Proving Temple's hypothesis for ¹A₁, ³B₂ and ¹B₂ in Li₂H⁵⁺ (isosceles triangle with apex angle 90°, R = 2 bohr)

Two electrons move in the continuum around fixed nuclei: Li(1) and Li(2) are each a distance R from H, at an angle of 90°, where R = 2. In atomic units Ĥ = h₁ + h₂ + 1/r₁₂, with h = −∇²/2 − 3/r_Li(1) − 1/r_H − 3/r_Li(2). Energies omit the nuclear repulsion, 2·3/2 + 9/2.828 ≈ 6.182. The point group is C2v, with Li(1) at (0, 1.41, −0.20), H at (0, 0, 1.21) and Li(2) at (0, −1.41, −0.20). In each of the sectors ¹A₁ (totally symmetric), ³B₂ (transforming like y) and ¹B₂, the levels are E₀ ≤ E₁ ≤ …, with each multiplet counted once. How much repulsion must a bound on E₁ keep for Temple's inequality to bound E₀?

Bounds are rounded outwards (lower ones and ρ down, upper ones up). Gaps and widths come from the printed numbers, and the gaps are rounded up.

For a normalized ψ of K symmetrized correlated Gaussians, λ = ⟨Ĥ⟩ is an upper bound and r = (Ĥ − λ)ψ is the residual. If λ < ρ ≤ E₁, then (Ĥ − E₀)(Ĥ − ρ) ≥ 0, which gives Temple's E₀ ≥ λ − ‖r‖²/(ρ − λ). Even with half its kinetic energy, h is certified to stay above −12.8. So with T the electrons' kinetic energy and any s > 0, Ĥ + c ≥ (T + s)/2 for c = 25.6 + s/2. Dividing the product by Ĥ + c discounts the residual's short wavelengths, and gives the weighted bound E₀ ≥ λ − μ(ρ + c)/(ρ − λ) for a certified μ ≥ 2⟨r|(T + s)⁻¹|r⟩. Both norms are rounded up far enough to cover the rounding of λ.

The states of h below −1.53 are counted by the eigenvalues above 1 of its Birman–Schwinger kernel. Expanding that in 1518 Sturmians, with a bound on the rest, shows that eigenvalue number 18 is at most 0.974, so there are only 17: 8×a₁ + 4×b₂ + 4×b₁ + a₂. Gaussian orbitals |i⟩ approximate those, and 3×b₂ + a₂ + 3×a₁ + b₁ more, marked °, allow for correlation. Bounds on their residuals prove h ≥ Σ eᵢ|i⟩⟨i| − 1.53(1 − P), where P projects on all 25. These are the main ones used below, with their radius about the centre of charge, their mean inverse distance from each kind of centre (which shows where they sit) and their e:

orbital | √⟨r²⟩ | ⟨1/r_Li(1)⟩ | ⟨1/r_H⟩ | e
1a₁ | 1.50 | 1.66 | 0.51 | −6.091
1b₂ | 1.52 | 1.69 | 0.51 | −6.063
2a₁ | 1.33 | 0.67 | 1.13 | −3.501
3a₁ | 1.67 | 0.62 | 0.62 | −2.890
2b₂ | 2.0 | 0.62 | 0.61 | −2.503
3b₂ | 2.7 | 0.57 | 0.36 | −2.241
4b₂ | 2.0 | 0.69 | 0.48 | −2.047
6a₁ | 2.8 | 0.42 | 0.47 | −1.775
7b₂° | 2.2 | 1.42 | 0.43 | −0.833
10a₁° | 2.3 | 1.05 | 0.90 | −0.831

Without repulsion a configuration has its bare energy, the sum of its e. A state with an electron outside P is only known to lie above −6.091 − 1.53 = −7.621, a ceiling on every bound from these orbitals. Bazley's projection restores part of the repulsion: by Cauchy–Schwarz, 1/r₁₂ is at least the operator that is (Q r₁₂ Q)⁻¹ on a set Q of configurations and 0 elsewhere, so that replacement lowers every level. A bound is set either by an eigenvalue of the matrix inside Q or by something left outside. Q starts from the lowest two configurations. Each later step adds the lowest one outside if that holds the bound down, and otherwise the one that gains most at that step. The first few give a certificate: with their bare energies D on a diagonal and a rounded matrix M ≥ Q r₁₂ Q, completing squares in D + M⁻¹ − x leaves as many negative ones as there are eigenvalues below x. That is done with the exact M⁻¹ and shown rounded, without terms under 0.0005, and rounding M and x can leave it a little below the table's row for the same configurations. The conclusions use each table's last row, and not these short certificates. Each table also shows how far below λ the two bounds on E₀ fall with that ρ, rounded up.

¹A₁ has 11·12/2 (a₁⊗a₁) + 7·8/2 (b₂⊗b₂) + 5·6/2 (b₁⊗b₁) + 2·3/2 (a₂⊗a₂) = 112 configurations. With K = 128 (21 s), λ = −11.7816625, ‖r‖² = 0.435, s = 5, c = 28.1 and μ = 1.55×10⁻⁶.

added to Q | its bare energy | ρ set by | ρ | ρ − λ | Temple gap | weighted gap
nothing |  | (1b₂)² | −12.126 | −0.3443375 | no bound | no bound
(1a₁)² | −6.091 − 6.091 = −12.182 | Q's matrix | −11.622 | 0.1596625 | 2.73 | 0.0001600
(1b₂)² | −6.063 − 6.063 = −12.126 | Q's matrix | −10.792 | 0.9896625 | 0.440 | 0.0000272
1a₁ 2a₁ | −6.091 − 3.501 = −9.592 | Q's matrix | −10.777 | 1.0046625 | 0.433 | 0.0000268
1b₂ 7b₂° | −6.063 − 0.833 = −6.896 | Q's matrix | −10.766 | 1.0156625 | 0.429 | 0.0000265
1b₂ 4b₂ | −6.063 − 2.047 = −8.110 | Q's matrix | −10.756 | 1.0256625 | 0.425 | 0.0000263
1a₁ 10a₁° | −6.091 − 0.831 = −6.922 | Q's matrix | −10.746 | 1.0356625 | 0.421 | 0.0000260
all 112 |  | Q's matrix | −10.614 | 1.1676625 | 0.373 | 0.0000233

In this order it takes one configuration to lift ρ above λ. For the first three, with x = −10.781:

rows of M | rows of M⁻¹, to four decimals | diagonal of D + M⁻¹ − x
1.786  −1.054  0.035 | 0.8615  0.5127  0.0489 | −0.5395
−1.054  1.794  −0.241 | 0.5127  0.8722  0.1007 | −0.4728
0.035  −0.241  1.910 | 0.0489  0.1007  0.5354 | 1.7244

The quadratic form is about 1.724(v₃ + 0.028v₁ + 0.058v₂)² − 0.541(v₁ − 0.943v₂)² + 0.0020v₂². Outside Q nothing is below 1a₁ 3a₁ at −8.981, so E₁ ≥ −10.781, against the table's −10.777.

³B₂ has 11·7 (a₁⊗b₂) + 5·2 (b₁⊗a₂) = 87 configurations. With K = 128 (19 s), λ = −11.78091691, ‖r‖² = 0.377, s = 5, c = 28.1 and μ = 1.08×10⁻⁶.

added to Q | its bare energy | ρ set by | ρ | ρ − λ | Temple gap | weighted gap
nothing |  | 1b₂ 2a₁ | −9.564 | 2.21691691 | 0.171 | 0.00000904
1a₁ 1b₂ | −6.091 − 6.063 = −12.154 | 1b₂ 2a₁ | −9.564 | 2.21691691 | 0.171 | 0.00000904
1b₂ 2a₁ | −6.063 − 3.501 = −9.564 | Q's matrix | −9.056 | 2.72491691 | 0.139 | 0.00000755
1a₁ 4b₂ | −6.091 − 2.047 = −8.138 | Q's matrix | −9.049 | 2.73191691 | 0.138 | 0.00000754
1a₁ 2b₂ | −6.091 − 2.503 = −8.594 | Q's matrix | −9.044 | 2.73691691 | 0.138 | 0.00000752
2a₁ 3b₂ | −3.501 − 2.241 = −5.742 | Q's matrix | −9.040 | 2.74091691 | 0.138 | 0.00000752
1b₂ 6a₁ | −6.063 − 1.775 = −7.838 | Q's matrix | −9.037 | 2.74391691 | 0.138 | 0.00000751
all 87 |  | Q's matrix | −9.019 | 2.76191691 | 0.137 | 0.00000747

Dropping the repulsion already gives ρ > λ. For the first three, with x = −9.05:

rows of M | rows of M⁻¹, to four decimals | diagonal of D + M⁻¹ − x
2.844  −0.193  0.155 | 0.3549  0.0314  −0.0202 | −2.7491
−0.193  1.981  −0.308 | 0.0314  0.5186  0.0691 | 0.0046
0.155  −0.308  2.240 | −0.0202  0.0691  0.4573 | 1.3693

The quadratic form is about −2.749(v₁ − 0.011v₂ + 0.007v₃)² + 1.369(v₃ + 0.050v₂)² + 0.0015v₂². Outside Q nothing is below 1b₂ 3a₁ at −8.953, so E₁ ≥ −9.05, against the table's −9.049.

¹B₂ has 11·7 (a₁⊗b₂) + 5·2 (b₁⊗a₂) = 87 configurations. With K = 256 (69 s), λ = −10.4409703, ‖r‖² = 0.287, s = 5, c = 28.1 and μ = 1.30×10⁻⁶.

added to Q | its bare energy | ρ set by | ρ | ρ − λ | Temple gap | weighted gap
nothing |  | 1b₂ 2a₁ | −9.564 | 0.8769703 | 0.328 | 0.0000275
1a₁ 1b₂ | −6.091 − 6.063 = −12.154 | 1b₂ 2a₁ | −9.564 | 0.8769703 | 0.328 | 0.0000275
1b₂ 2a₁ | −6.063 − 3.501 = −9.564 | Q's matrix | −9.027 | 1.4139703 | 0.203 | 0.0000176
1a₁ 4b₂ | −6.091 − 2.047 = −8.138 | Q's matrix | −9.016 | 1.4249703 | 0.202 | 0.0000175
1a₁ 2b₂ | −6.091 − 2.503 = −8.594 | Q's matrix | −9.007 | 1.4339703 | 0.201 | 0.0000174
1b₂ 6a₁ | −6.063 − 1.775 = −7.838 | Q's matrix | −9.003 | 1.4379703 | 0.200 | 0.0000173
1a₁ 7b₂° | −6.091 − 0.833 = −6.924 | Q's matrix | −9.000 | 1.4409703 | 0.200 | 0.0000173
all 87 |  | Q's matrix | −8.976 | 1.4649703 | 0.196 | 0.0000170

Dropping the repulsion already gives ρ > λ. For the first three, with x = −9.016:

rows of M | rows of M⁻¹, to four decimals | diagonal of D + M⁻¹ − x
0.736  −0.149  −0.078 | 1.3902  0.1201  0.0679 | −1.7478
−0.149  1.916  −0.337 | 0.1201  0.5468  0.0883 | −0.0012
−0.078  −0.337  2.192 | 0.0679  0.0883  0.4722 | 1.3502

The quadratic form is about −1.748(v₁ − 0.069v₂ − 0.039v₃)² + 1.353(v₃ + 0.069v₂)² + 0.0006v₂². Outside Q nothing is below 1b₂ 3a₁ at −8.953, so E₁ ≥ −9.016.

Below, E₀ is enclosed by λ and the smallest gap. Separate Ritz calculations bound E₁ from above. The width of E₀'s enclosure is given relative to the ionization energy (the ion's ground energy, from a separate trial function, less this level's upper bound: −6.085 + 11.781 = 5.696 for ¹A₁, −6.085 + 11.780 = 5.695 for ³B₂, −6.085 + 10.440 = 4.355 for ¹B₂).

sector | leading configurations of E₀ → E₁ (uncertified) | E₀ | width | E₁ | E₁ − E₀
¹A₁ | (1a₁)² (52%) → (1b₂)² (50%) | [−11.7816858, −11.7816625] | 0.00041% | [−10.614, −10.439] | [1.167, 1.343]
³B₂ | 1a₁ 1b₂ (over 99%) → 1b₂ 2a₁ (97%) | [−11.78092438, −11.78091691] | 0.00013% | [−9.019, −8.999] | [2.761, 2.782]
¹B₂ | 1a₁ 1b₂ (96%) → 1b₂ 2a₁ (92%) | [−10.4409873, −10.4409703] | 0.00039% | [−8.976, −8.934] | [1.464, 1.507]

The second Ritz value of ψ's Gaussians, −10.435 in ¹A₁, −8.978 in ³B₂ and −8.926 in ¹B₂, is above E₁ and would be a false ρ. The lowest triplet is ³B₂, as the same methods give ³A₁ ≥ −9.048, ³B₁ ≥ −8.406 and ³A₂ ≥ −8.379.